Testing whether energies add for a quadratic-plus-quartic potential in two dimensions

A particle in two dimensions has H = −∇² + V with V = r⁴/4 − 9r² (ħ²/2m = 1). E₀ is its lowest energy with angular momentum ℓ = 3. Writing ψ = r³e^(3iθ)f(r) makes f a radial function in 8 dimensions, with ∇²f = f″ + 7f′/r and weight r⁷. Let e₁ and e₂ be the corresponding energies with V replaced by V₁ = r⁴/8 − 9r² and by V₂ = r⁴/8. Prove or refute the claim E₀ ≥ e₁ + e₂.

Bounds are rounded outwards (lower ones down, upper ones up). Percentages and bounds on e₁ + e₂ come from the rounded numbers as printed.

Adding the two Hamiltonians counts the kinetic energy twice, so the claim is not automatic. For real W(r), integrating ‖f′ + Wf‖² by parts gives H = A†A + U, with A = d/dr + W and U = V + div W − W², where div W = W′ + 7W/r (it is enough to treat f that vanish near r = 0). As A†A ≥ 0, H ≥ inf U, and a number lies under U if the difference can be written with no negative term.

For V₁. Take f = φ = r^(299/5) e^(−9r²/10), so that f′/φ = 299/(5r) − 9r/5. Averaging over the normalized φ², ⟨rⁿ⁺²⟩/⟨rⁿ⟩ = (5n + 638)/18, so ⟨1/r²⟩ = 9/314, ⟨r²⟩ = 319/9 and ⟨r⁴⟩ = 1276. Then
  kinetic = ⟨81r²/25 − 5382/25 + 89401/(25r²)⟩ = 2871/25 − 5382/25 + 804609/7850 = 3231/1570
  potential = ⟨r⁴/8 − 9r²⟩ = 319/2 − 319 = −319/2
and e₁ ≤ 3231/1570 − 319/2 = −123592/785 < −157.44.

For V₂. The state f = e^(−ar²/2) has ⟨rⁿ⁺²⟩/⟨rⁿ⟩ = (n + 8)/(2a), and kinetic energy 4a. So ⟨H⟩ = 4a + 5/(2a²), which has a minimum near a = 1.08, and a = 1 gives e₂ ≤ 4 + 5/2 = 13/2 = 6.5.

For V. With W = ar², U = (1/4 − a²)r⁴ − 9r² + 9ar, and inf U is largest near a = 0.0583. For W = r²/10,
  div W = 9r/10 and W² = r⁴/100
  U = 6r⁴/25 − 9r² + 9r/10
  U + 3263/40 = 6r⁴/25 − 9r² + 9r/10 + 3263/40 = (r − 13/3)²(6r²/25 + 52r/25 + 8357/1950) + (457/1950)(r − 13/6)² ≥ 0
so E₀ ≥ −3263/40 > −81.58.

So e₁ + e₂ ≤ −150.94 < −81.58 ≤ E₀, and the claim is true here. Numerically (uncertified) e₁ ≈ −157.523, e₂ ≈ 6.422 and E₀ ≈ −76.280, so the sum is off by 1585% of the height above the bottom of the well (4.72).